Quantum bond vibrations in a C₂₀H₁₄ skeleton with one five-membered ring, one six-membered ring, one seven-membered ring and one eight-membered ring

In a Su–Schrieffer–Heeger model without Coulomb terms, 20 π electrons in all, each of spin ½, move on 20 carbon atoms, bonded along 1–2–3–4–5–6–7–8–9–10–11–1, 3–9, 7–14–13–12–8, 12–20–19–18–17–16–15–13. The one-electron matrix h has −t on each of the 23 bonds, and each t is the coordinate of its own untruncated oscillator, with the potential (t − 1)²/κ and the quantum ω. In units of an unstrained bond's hopping, κ = 0.6 and ω = 0.2. Enclose the ground energy E, counted from the free oscillators' zero-point energy.

Bounds are rounded outwards (lower ones down, upper ones up), and both terms of a bond's energy are rounded so as to lower it. The tables' gaps come from the printed numbers.

At t = 1, det(x + h) = x²⁰ − 23x¹⁸ + 221x¹⁶ − 2x¹⁵ − 1159x¹⁴ + 26x¹³ + 3633x¹² − 130x¹¹ − 6996x¹⁰ + 316x⁹ + 8167x⁸ − 380x⁷ − 5461x⁶ + 190x⁵ + 1840x⁴ − 4x³ − 231x² − 16x + 4. The occupied Hückel levels are −2.513, −2.129, −1.808, −1.604, −1.497, −1.257, −1.193, −0.845, −0.548, −0.105, which give −26.998. A Lewis structure that doubles 1–11, 2–3, 4–5, 6–7, 8–12, 9–10, 13–14, 15–16, 17–18, 19–20, at t = 1.6, gives E ≤ −10·2.6 = −26.

At any geometry the electrons' energy is at least −tr|X|, with X = h − μ, and tr|X| ≤ tr(A + XA⁻¹X)/2 for every matrix A > 0. That is quadratic in the t's, so H lies above a set of softened harmonic oscillators. For μ = 0 and a diagonal A, each atom adds −A/2. A bond gains −ct², with c the mean of 1/A on its two atoms, and its ground energy is −c/(1 − κc) + (ω/2)(√(1 − κc) − 1).
A = 2.1, as in McClelland's bound, gives E ≥ −20·1.05 − 23(0.6667 + 0.0155) = −36.6906. Better, take A = 2 on the 14 atoms with two bonds and 2.4 on the six atoms with three bonds:
ten bonds of type 2–2: c = 1/2, 1 − κc = 7/10, energy −0.7143 − 0.0164
eight bonds of type 2–3: c = 11/24, 1 − κc = 29/40, energy −0.6322 − 0.0149
five bonds of type 3–3: c = 5/12, 1 − κc = 3/4, energy −0.5556 − 0.0134
So E ≥ −(14·2 + 6·2.4)/2 − 10·0.7307 − 8·0.6471 − 5·0.569 = −36.5288.

From above, relaxing the bonds to t = 1 + κp, with p the bond order, moves the levels to −3.33, −2.88, −2.48, −2.20, −2.07, −1.67, −1.62, −1.16, −0.78, −0.31, at an elastic cost of 5.025. From the unrounded levels, that determinant gives E ≤ −31.958, and mixing in states with one phonon and one electron–hole pair gives E ≤ −32.092 (40 ms). The unrounded levels' HOMO–LUMO gap goes from 0.326 to 0.707. The tables give upper minus lower bound relative to the upper bound's gain over Hückel, here 5.094. The choice A = |X|, with μ at the Fermi level, makes the inequality exact at one geometry. At the relaxed one its diagonal is 1.85, 1.79, 2.11, 1.69, 1.83, 1.68, 2.09, 1.98, 2.08, 1.81, 1.84, 2.01, 2.06, 1.69, 1.71, 1.78, 1.75, 1.76, 1.76, 1.73. The first two rows are worked above, and each later bound is a separate certificate with a full matrix A.
A | E ≥ | gap
a number | −36.6906 | 90%
by number of bonds | −36.5288 | 87%
|X| with every t ≈ 1.35 | no bound: the oscillators are unstable | undefined
|X| at the relaxed geometry | −32.662 | 11%
optimized (10 ms) | −32.614 | 10%

At the relaxed geometry the comparison potential touches the true one and is convex, so for classical nuclei that geometry is the global minimum (to 10⁻⁶ in energy). The optimized A leaves frequencies of 0.51 to 0.87 times ω. Against the determinant it loses 0.656, 5.8% of that in the potential's minimum and 94.2% in zero-point energy, while the phonon admixture gains 0.134. Uncertified:
bonds | Hückel p | relaxed t | mean t in the lower bound
1–2 | 0.69 | 1.42 | 1.42
1–11 | 0.63 | 1.37 | 1.36
2–3 | 0.58 | 1.35 | 1.34
3–4 | 0.50 | 1.28 | 1.29
3–9 | 0.52 | 1.33 | 1.31
4–5 | 0.71 | 1.45 | 1.42
5–6 | 0.60 | 1.33 | 1.36
6–7 | 0.62 | 1.40 | 1.36
7–8 | 0.44 | 1.24 | 1.26
7–14 | 0.52 | 1.30 | 1.31
8–9 | 0.45 | 1.26 | 1.27
8–12 | 0.61 | 1.40 | 1.36
9–10 | 0.60 | 1.36 | 1.35
10–11 | 0.69 | 1.42 | 1.41
12–13 | 0.45 | 1.27 | 1.25
12–20 | 0.47 | 1.24 | 1.28
13–14 | 0.68 | 1.43 | 1.40
13–15 | 0.44 | 1.23 | 1.26
15–16 | 0.76 | 1.50 | 1.46
16–17 | 0.51 | 1.25 | 1.29
17–18 | 0.73 | 1.49 | 1.44
18–19 | 0.52 | 1.26 | 1.30
19–20 | 0.74 | 1.49 | 1.44

one change | range of relaxed t | E ≥, relaxed A | E ≥, optimized A | E ≤ | gap
ω = 0.03 | as above | −32.065 | −32.063 | −31.981 | 1.6%
ω = 0.3 | as above | −33.013 | −32.916 | −32.148 | 15%
ω = 0.5 | as above | −33.715 | −33.483 | −32.246 | 24%
ω = 1 | as above | −35.471 | −34.767 | −32.439 | 43%
κ = 0.1 | 1.04 to 1.08 | −27.967 | −27.962 | −27.846 | 14%
κ = 0.2 | 1.08 to 1.16 | −28.924 | −28.909 | −28.694 | 13%
κ = 0.3 | 1.12 to 1.24 | −29.869 | −29.845 | −29.541 | 12%
κ = 1.2 | 1.39 to 2.06 | unstable | −38.088 | −37.250 | 8.2%
κ = 1.5 | 1.45 to 2.35 | unstable | −40.824 | −39.868 | 7.4%